Partition function of an Ising ferromagnet on a prism over a 5-gon

Spins σ = ±1 on sites a to j have H = −ΣJσσ′ over 15 bonds.
J = 1: ab, ae, af, bc, bg, cd, ch, de, di, ej, fg, fj, gh, hi, ij
Bound ln Z at kT = 2.

Bounds are rounded outwards (lower ones down, upper ones up), and the gaps between them come from the printed numbers.

As a trial state, keep only the tree af, bg, ch, de, ej, fg, fj, gh, ij. Correlations multiply along it, with t = tanh(1/2) = 0.4621, so the other bonds' J⟨σσ⟩ are: ab via fg, t³; ae via fj, t³; bc via gh, t³; cd via hgfje, t⁶; di via ej, t³; hi via gfj, t⁴. Gibbs–Bogoliubov adds (4t³ + t⁴ + t⁶)/T to 10 ln 2 + 9 ln cosh(1/2), so ln Z ≥ 8.237. Retuning the tree's correlations gives 8.614, with ej moving most, to 0.90.

If a random tree contains each bond with probability ρ, then H is the mean of tree models with couplings J/ρ, and convexity bounds ln Z from above. With the two trees
ab, bc, ch, di, ej, fg, fj, gh, ij
ae, af, bc, bg, cd, de, di, ej, hi
equally likely, ln Z ≤ 10 ln 2 + 6 ln cosh(1) + 3 ln cosh(1/2) ≤ 9.895. Over all 1,805 spanning trees, ρ is the effective resistance: 11/19 on af, bg, ch, di, ej; 58/95 on ab, ae, bc, cd, de, fg, fj, gh, hi, ij. That gives 9.752.

Any n sites can hold Σρ ≤ n − 1, and within that limit the best ρ evens out |J|/ρ. The densest part is the whole graph, with Σ|J| = 15 for nine tree bonds. So ln Z ≤ 10 ln 2 + 9 ln cosh(5/6) ≤ 9.751, whatever the signs.

Splitting Z by the relative signs of some spins merges them into one, which feels the sum of their fields. Each line bounds one branch's ln Z with its own best ρ, after any constant ΣJσσ′/T among the merged spins.
a = g: field 2b + e + 2f + h; 9 ln 2 + 2 ln cosh(1) + 6 ln cosh(11/12) ≤ 9.337
a = −g: field e − h; 9 ln 2 + 6 ln cosh(3/4) + 2 ln cosh(1/2) ≤ 8.029
a = g = c: field 3b + d + e + 2f + 2h; 8 ln 2 + ln cosh(3/2) + 6 ln cosh(1) ≤ 9.00331
a = g = −c: field b − d + e + 2f; 8 ln 2 + ln cosh(1) + 4 ln cosh(7/8) + 2 ln cosh(1/2) ≤ 7.58750
a = −g = c: field b + d + e; 8 ln 2 + 4 ln cosh(3/4) + 3 ln cosh(1/2) ≤ 6.93859
a = −g = −c: field −b − d + e − 2h; 8 ln 2 + ln cosh(1) + 4 ln cosh(7/8) + 2 ln cosh(1/2) ≤ 7.58750
a = g = c = d: field 3b + 2e + 2f + 2h + i; 1/2 + 7 ln 2 + ln cosh(3/2) + 5 ln cosh(11/10) ≤ 8.7672
a = g = c = −d: field 3b + 2f + 2h − i; −1/2 + 7 ln 2 + ln cosh(3/2) + 4 ln cosh(1) + ln cosh(1/2) ≤ 7.0628
a = g = −c = d: field b + 2e + 2f + i; −1/2 + 7 ln 2 + 4 ln cosh(1) + 2 ln cosh(1/2) ≤ 6.3274
a = g = −c = −d: field b + 2f − i; 1/2 + 7 ln 2 + ln cosh(1) + 2 ln cosh(3/4) + 3 ln cosh(1/2) ≤ 6.6627
a = −g = c = d: field b + 2e + i; 1/2 + 7 ln 2 + ln cosh(1) + 2 ln cosh(3/4) + 3 ln cosh(1/2) ≤ 6.6627
a = −g = c = −d: field b − i; −1/2 + 7 ln 2 + 6 ln cosh(1/2) ≤ 5.0728
a = −g = −c = d: field −b + 2e − 2h + i; −1/2 + 7 ln 2 + 4 ln cosh(1) + 2 ln cosh(1/2) ≤ 6.3274
a = −g = −c = −d: field −b − 2h − i; 1/2 + 7 ln 2 + 2 ln cosh(1) + 4 ln cosh(1/2) ≤ 6.7001
The table sums Z over these branches and those of further splits, giving each its own retuned tree for the lower bound. The spins are picked greedily for the upper bound, in an untimed search. Gaps are relative to ln Z − 10 ln 2, which by enumeration is 2.170.
spins merged | ln Z ≥ | ln Z ≤ | gap | time
ag | 8.873 | 9.577 | 32% | 0.08 s
agc | 8.978 | 9.481 | 23% | 0.1 s
agcd | 9.043 | 9.328 | 13% | 0.2 s
agcdj | 9.093 | 9.168 | 3.5% | 0.1 s
agcdjh | 9.100 | 9.101 | 0.046% | 0.05 s

Of five rings of 4 bonds, none is frustrated; of two rings of 5 bonds, none is frustrated. Enumeration gives the levels −15 (×2), −9 (×20), −7 (×40), −5 (×82), … and ln Z = 9.101. Bethe's choice ρ = 1 gives 8.733, which the bounds already show to be too low. At other temperatures, without branching, ln Z is bounded as follows.
T | tree ≥ | exact | reweighted ≤
8 | 7.00 | 7.05 | 7.13
4 | 7.22 | 7.42 | 7.70
1 | 15.70 | 15.73 | 16.01
1/2 | 30.69 | 30.69 | 30.71